A band-filling lower bound for the Hubbard model on the kagome lattice at n = 5/3

Spin-½ electrons move on an infinite two-dimensional lattice with sites A, B and C in each cell. Each cell's bonds, with the far end's cell offset in brackets, are A–B, A–C, B–C, B–A(1,0), C–A(0,1), B–C(1,−1). Each site has four bonds.

  H = −Σ_bonds t T_ij + Σ_sites U d_i,

with T_ij = Σ_σ (c†_iσ c_jσ + h.c.), n_i = n_i↑ + n_i↓ and d_i = n_i↑ n_i↓. Here t = 1 and U = 8. There are n = 5/3 electrons per site, or 5 per cell, and e is the ground-state energy per site. How well does Pauli's principle for the Hubbard operators bound e?

Bounds are rounded outwards (lower ones down, upper ones up), and a tiny safety margin can shift even round values. Gaps come from the printed numbers.

All sites are equivalent, so a ground state averaged over lattice symmetries and spin rotations has ⟨n_iσ⟩ = 5/6. Split c_σ into ξ_σ = c_σ(1 − n_−σ) and η_σ = c_σ n_−σ. Their mean anticommutators are 1/6 and 5/6, with no cross term. On a site Σ_σ η†η = 2d and ξ†η = 0, so for any μ and λ, H − μN is a quadratic form in (ξ, η). Each level ε of the hopping matrix gives it the block [[ε − μ, ε − λ], [ε − λ, ε − μ + 4]]. Since 0 ≤ A†A ≤ {A, A†} for any sum A of these operators, the matching block of occupations lies between 0 and diag(1/6, 5/6). Its least energy f is the sum of the negative eigenvalues of that diagonal matrix times the form's block. They solve E² − τE + D = 0, with τ the product's trace and D its determinant. With both spins,
  e ≥ (5/3)μ + 2 avg f(ε),
where avg is the mean over the levels.

At wave vector k the levels solve ε³ − (6 + 2 cos k₁ + 2 cos k₂ + 2 cos(k₁ − k₂))ε + 4 + 4 cos k₁ + 4 cos k₂ + 4 cos(k₁ − k₂) = 0. Let w sum the products of t over the walks of j steps from A to each site. By j:
    1: 1 on B(−1,0), C(0,−1), B, C. Σw² = 4.
    2: 4 on A; 1 on A(−1,0), B(−1,0), C(−1,0), B(−1,1), A(0,−1), B(0,−1), C(0,−1), B, C, A(0,1), C(1,−1), A(1,0). Σw² = 28.
    3: 7 on 4 sites; 4 on A; 2 on 10 sites; 1 on 12 sites. Σw² = 264.
    4: 28 on A; 15 on 4 sites; 12 on 4 sites; 11 on 4 sites; 6 on A(−1,1), A(1,−1); 4 on 8 sites; 3 on 4 sites; 2 on A(−1,−1), A(1,1); 1 on 16 sites. Σw² = 3004.
    5: 66 on 4 sites; 60 on A; 36 on 4 sites; 34 on 4 sites; 32 on A(−1,1), A(1,−1); 20 on 8 sites; 17 on 4 sites; 8 on A(−1,−1), A(1,1); 6 on 4 sites; 5 on 8 sites; 4 on 4 sites; 2 on 10 sites; 1 on 12 sites. Σw² = 37824.
    6: 264 on A; 196 on 4 sites; 152 on 4 sites; 139 on 4 sites; 112 on A(−1,1), A(1,−1); 79 on 8 sites; 63 on 4 sites; 44 on A(−1,−1), A(1,1); 32 on 4 sites; 29 on 8 sites; 24 on 4 sites; 12 on A(−2,2), A(2,−2); 11 on 8 sites; 7 on 8 sites; 5 on 4 sites; 3 on 4 sites; 2 on 8 sites; 1 on 16 sites. Σw² = 502784.
The moment M_j = avg ε^j is (−1)^j w at the start, and M_2j = Σw². These and longer walks give M_1 = 0, M_2 = 4, M_3 = −4, M_4 = 28, M_5 = −60, M_6 = 264, M_7 = −784 and M_8 = 3004.

A site's |t| add up to 4, so x = ε/4 lies in [−1, 1], and any polynomial p(x) ≤ f there gives a bound. It suffices that p ≤ 0, p ≤ τ and p² − τp + D ≥ 0, which exact root isolation confirms. The mean of x^j is M_j/4^j, shown rounded where it is long.
  μ = 6.4, λ = 4: τ = ε − 46/15, D = −(1/9)ε − 4/45, p = −0.853x² + 3.573x − 3.121, and 32/3 + 2(−3.121 − 0.853 × 0.25) gives e ≥ 3.9981.
  μ = 5.8, λ = 2.5: τ = ε − 37/15, D = −(13/36)ε + 419/720, p = −1.682x⁴ − 1.792x³ − 0.028x² + 4.239x − 2.497, and 29/3 + 2(−2.497 − 0.028 × 0.25 − 1.792 × (−0.0625) − 1.682 × 0.10938) gives e ≥ 4.5147.
  μ = 5.9, λ = 2.2: τ = ε − 77/30, D = −(17/36)ε + 637/720, p = −3.424x⁶ − 5.791x⁵ − 1.731x⁴ + 1.252x³ + 0.508x² + 3.932x − 2.598, and 59/6 + 2(−2.598 + 0.508 × 0.25 + 1.252 × (−0.0625) − 1.731 × 0.10938 − 5.791 × (−15/256) − 3.424 × 33/512) gives e ≥ 4.5934.
For the last, with each entry rounded from its exact value:
ε | τ | D | roots | f | p
−4 | −6.567 | 2.774 | −6.113, −0.454 | −6.567 | −6.638
−3 | −5.567 | 2.301 | −5.117, −0.450 | −5.567 | −5.572
−2 | −4.567 | 1.829 | −4.123, −0.444 | −4.567 | −4.574
−1 | −3.567 | 1.357 | −3.134, −0.433 | −3.567 | −3.571
0 | −2.5667 | 0.8847 | −2.1564, −0.4103 | −2.5667 | −2.5980
1 | −1.567 | 0.413 | −1.232, −0.335 | −1.567 | −1.577
2 | −0.567 | −0.060 | −0.657, 0.091 | −0.657 | −0.691
3 | 0.433 | −0.532 | −0.544, 0.978 | −0.544 | −1.366
4 | 1.433 | −1.004 | −0.515, 1.949 | −0.515 | −7.852

Upper bounds come from trial states. Uncorrelated sites, filled at random so as to minimize just the on-site terms, have energy 16/3. A Hartree–Fock state (local spins up to 0.17, a net spin of 0.17 per site) gives e ≤ 4.666710. Separate strips holding 8/9 of the bonds, in matrix-product states of bond dimension 50, give e ≤ 4.704275. A gap is the distance from a lower bound to 4.666710, relative to the energy 16/3 − 4.666710 ≈ 0.666623 gained over the uncorrelated sites.

Higher degrees use longer walks:
highest degree allowed | μ | λ | lower bound | gap | seconds
2 | 6.4 | 4 | 3.998166 | 100% | 0.3
4 | 5.8 | 2.5 | 4.514729 | 23% | 0.2
6 | 5.9 | 2.2 | 4.593434 | 11% | 0.3
8 | 5.96 | 2.11 | 4.631074 | 5.3% | 0.3
12 | 5.97 | 2.06 | 4.645797 | 3.1% | 0.5
16 | 5.98 | 2.04 | 4.654858 | 1.8% | 0.5
24 | 6 | 2.02 | 4.660260 | 0.97% | 1

Bounding the two parts of H separately gives −0.674625 for the free band (at degree 24) and 16/3 for the on-site term, or 4.658708 together, a gap of 1.2%. With λ = μ, so that no multiple of ξ†η = 0 is added to H − μ Σ c†c, degree 24 gives 2.714917 in place of 4.660260.

Anderson's bound instead spreads one cell of H − μN over equivalent terms of an operator h on the sites A01 B01 C01 A02 C10 A11, numbered from 1, and takes its lowest level over all particle numbers. Sites are named by position, so B10 is site B of cell (1,0). The best weights, at μ = 10, round to
  h = −1.05 T_12 − 1.05 T_13 − 1.05 T_23 − 1.9(T_25 + T_26)/2 − 0.95 T_56 + 3.97 d_1 + 3.5 d_2 + 3.98 d_3 + 4.5 d_4 + 8.05(d_5 + d_6)/2 − 5.02 n_1 − 5.5 n_2 − 5.03 n_3 − 4.5 n_4 − 9.95(n_5 + n_6)/2.
With 0, 1, 2, … electrons the lowest levels are about 0.00, −7.77, −14.89, −20.45, −25.41, −29.91, −32.71, −34.88, −36.000, −36.000, −36.000, −36.000, −36.000. The proved minimum gives e ≥ [−36.000001 + 10 × 5]/3 ≥ 4.666666.
Below, U varies, and new upper bounds are from mean-field states.
U | separate parts | degree 24 | cluster | upper bound
2 | 0.658708 | 0.660244 | 0.666666 | 0.666710
4 | 1.992041 | 1.993588 | 1.999999 | 2.000043
8 | 4.658708 | 4.660260 | 4.666666 | 4.666710
16 | 9.992041 | 9.993596 | 9.999999 | 10.000043
32 | 20.658708 | 20.660264 | 20.666666 | 20.666710
The cluster beats the degree-24 bound in every row.

Result: 4.666666 ≤ e ≤ 4.666710, a gap of 0.0066%. The lower bound comes from the cluster, as worked above.